A band-filling lower bound for the Hubbard model on the star lattice at n = 1/4

Spin-½ electrons move on an infinite two-dimensional lattice with sites A, B, C, D, E and F in each cell. Each cell's bonds, with the far end's cell offset in brackets, are of two types:
  α (in triangles): A–B, A–C, B–C, D–E, D–F, E–F
  β (between triangles): A–D, E–B(1,0), F–C(0,1)
Each site has three bonds.

  H = −Σ_bonds t T_ij + Σ_sites U d_i,

with T_ij = Σ_σ (c†_iσ c_jσ + h.c.), n_i = n_i↑ + n_i↓ and d_i = n_i↑ n_i↓. Here t = 1 and U = 4. There are n = 1/4 electrons per site, or 3/2 per cell, and e is the ground-state energy per site. How well does Pauli's principle for the Hubbard operators bound e?

Bounds are rounded outwards (lower ones down, upper ones up). Gaps come from the printed numbers.

All sites are equivalent, so a ground state averaged over lattice symmetries and spin rotations has ⟨n_iσ⟩ = 1/8. Split c_σ into ξ_σ = c_σ(1 − n_−σ) and η_σ = c_σ n_−σ. Their mean anticommutators are 7/8 and 1/8, with no cross term. On a site Σ_σ η†η = 2d and ξ†η = 0, so for any μ and λ, H − μN is a quadratic form in (ξ, η). Each level ε of the hopping matrix gives it the block [[ε − μ, ε − λ], [ε − λ, ε − μ + 2]]. Since 0 ≤ A†A ≤ {A, A†} for any sum A of these operators, the matching block of occupations lies between 0 and diag(7/8, 1/8). Its least energy f is the sum of the negative eigenvalues of that diagonal matrix times the form's block. They solve E² − τE + D = 0, with τ the product's trace and D its determinant. With both spins,
  e ≥ 0.25μ + 2 avg f(ε),
where avg is the mean over the levels.

At wave vector k the levels solve ε⁶ − 9ε⁴ + 4ε³ + (18 − 2 cos k₁ − 2 cos k₂ − 2 cos(k₁ − k₂))ε² − (12 − 4 cos k₁ − 4 cos k₂ − 4 cos(k₁ − k₂))ε = 0. Let w sum the products of t over the walks of j steps from A to each site. By j:
    1: 1 on B, C, D. Σw² = 3.
    2: 3 on A; 1 on E(−1,0), F(0,−1), B, C, E, F. Σw² = 15.
    3: 5 on B, C, D; 2 on A; 1 on D(−1,0), E(−1,0), F(−1,0), D(0,−1), E(0,−1), F(0,−1), E, F, C(0,1), B(1,0). Σw² = 89.
    4: 15 on A; 8 on B, C; 7 on E(−1,0), F(0,−1), E, F; 4 on D; 2 on D(−1,0), F(−1,0), D(0,−1), E(0,−1); 1 on A(−1,0), C(−1,1), A(0,−1), A(0,1), B(0,1), C(0,1), B(1,−1), A(1,0), B(1,0), C(1,0). Σw² = 591.
    5: 30 on B, C; 29 on D; 20 on A; 12 on 4 sites; 10 on 4 sites; 9 on C(0,1), B(1,0); 2 on 8 sites; 1 on 12 sites. Σw² = 4223.
    6: 89 on A; 62 on B, C; 50 on 4 sites; 44 on D; 24 on 4 sites; 16 on C(0,1), B(1,0); 12 on 8 sites; 3 on 8 sites; 2 on 6 sites; 1 on 12 sites. Σw² = 31621.
The moment M_j = avg ε^j is (−1)^j w at the start, and M_2j = Σw². These and longer walks give M_1 = 0, M_2 = 3, M_3 = −2, M_4 = 15, M_5 = −20, M_6 = 89, M_7 = −168 and M_8 = 591.

A site's |t| add up to 3, so x = ε/3 lies in [−1, 1], and any polynomial p(x) ≤ f there gives a bound. It suffices that p ≤ 0, p ≤ τ and p² − τp + D ≥ 0, which exact root isolation confirms. The mean of x^j is M_j/3^j.
  μ = −3, λ = −3: τ = ε + 3.25, D = 0.21875ε + 0.65625, p = −0.001, and −0.75 + 2(−0.001) gives e ≥ −0.7520.
  μ = −2.3, λ = −3: τ = ε + 2.55, D = 0.065625ε + 623/6400, p = −0.627x⁴ + 0.231x³ + 0.224x² − 0.045x − 0.025, and −0.575 + 2(−0.025 + 0.224 × 1/3 + 0.231 × (−2/27) − 0.627 × 5/27) gives e ≥ −0.7422.
  μ = −2.5, λ = −2.8: τ = ε + 2.75, D = 0.153125ε + 2387/6400, p = −1.051x⁶ + 0.23x⁵ + 0.81x⁴ − 0.182x³ − 0.151x² + 0.036x − 0.003, and −0.625 + 2(−0.003 − 0.151 × 1/3 − 0.182 × (−2/27) + 0.81 × 5/27 + 0.23 × (−20/243) − 1.051 × 89/729) gives e ≥ −0.6992.
For the last, with each entry rounded from its exact value:
ε | τ | D | roots | f | p
−3 | −0.250 | −0.086 | −0.444, 0.194 | −0.444 | −0.479
−2.25 | 0.500 | 0.028 | 0.065, 0.435 | 0 | −0.024
−1.5 | 1.250 | 0.143 | 0.128, 1.122 | 0 | −0.009
−0.75 | 2.000 | 0.258 | 0.139, 1.861 | 0 | −0.016
0 | 2.750 | 0.373 | 0.143, 2.607 | 0 | −0.003
0.75 | 3.500 | 0.488 | 0.145, 3.355 | 0 | −0.003
1.5 | 4.250 | 0.603 | 0.147, 4.103 | 0 | −0.004
2.25 | 5.000 | 0.718 | 0.148, 4.852 | 0 | −0.014
3 | 5.750 | 0.832 | 0.149, 5.601 | 0 | −0.311

Upper bounds come from trial states. Uncorrelated sites, filled at random so as to minimize just the on-site terms, have energy 0. A Hartree–Fock state in a doubled cell (local spins up to 0.08, hardly any net spin) gives e ≤ −0.6296. Separate strips holding 17/18 of the bonds, in matrix-product states of bond dimension 120, give e ≤ −0.6388. A gap is the distance from a lower bound to −0.6388, relative to the energy 0.6388 gained over the uncorrelated sites.

Higher degrees use longer walks:
highest degree allowed | μ | λ | lower bound | gap | seconds
2 | −3 | −3 | −0.7520 | 18% | 0.2
4 | −2.3 | −3 | −0.7422 | 16% | 0.2
6 | −2.5 | −2.8 | −0.6992 | 9.5% | 0.2
8 | −2.52 | −2.78 | −0.6940 | 8.6% | 0.3
12 | −2.49 | −2.74 | −0.6894 | 7.9% | 0.4
16 | −2.48 | −2.73 | −0.6872 | 7.6% | 0.4
24 | −2.52 | −2.71 | −0.6860 | 7.4% | 1

Bounding the two parts of H separately gives −0.6919 for the free band (at degree 24) and 0 for the on-site term, a gap of 8.3%. With λ = μ, so that no multiple of ξ†η = 0 is added to H − μ Σ c†c, degree 24 gives −0.6885 in place of −0.6860.

Anderson's bound instead spreads one cell of H − μN over equivalent terms of an operator h on the sites A00 B00 C00 D00 E00 F00, numbered from 1, and takes its lowest level over all particle numbers. Sites are named by position, so B10 is site B of cell (1,0). The best weights, at μ = −2.57, round to
  h = −6.09(T_12 + T_13 + T_45 + T_46)/4 + 0.09(T_23 + T_56)/2 − 3 T_14 + 16.41(d_1 + d_4)/2 + 7.59(d_2 + d_3 + d_5 + d_6)/4 + 10.6(n_1 + n_4)/2 + 4.82(n_2 + n_3 + n_5 + n_6)/4.
With 0, 1, 2, … electrons the lowest levels are about 0.00, −0.441, −0.445, 0.47, 1.53, 3.50, 5.74, 8.64, 11.54, 17.06, 23.84, 38.00, 54.84. The proved minimum gives e ≥ [−0.4449 − 2.57 × 1.5]/6 ≥ −0.7167. A separate certificate, not shown, has less rounded coefficients, and its own minimum over all particle numbers gives −0.7164.
Below, n varies, and new upper bounds are from mean-field states.
n | separate parts | degree 24 | cluster | upper bound
1/4 | −0.6919 | −0.6860 | −0.7164 | −0.6388
1/2 | −1.2347 | −1.1497 | −1.1432 | −0.9815
3/4 | −1.4943 | −1.2027 | −1.2207 | −0.9371
1 | −1.4851 | −0.8855 | −0.8224 | −0.5827
The cluster beats the degree-24 bound at n = 1/2 and 1.

Result: −0.6860 ≤ e ≤ −0.6388, a gap of 7.4%. The lower bound comes from band filling at degree 24, by a separate certificate that is not shown. The best mean-field energy found, −0.6296, is too high by 0.0092 to 0.0564.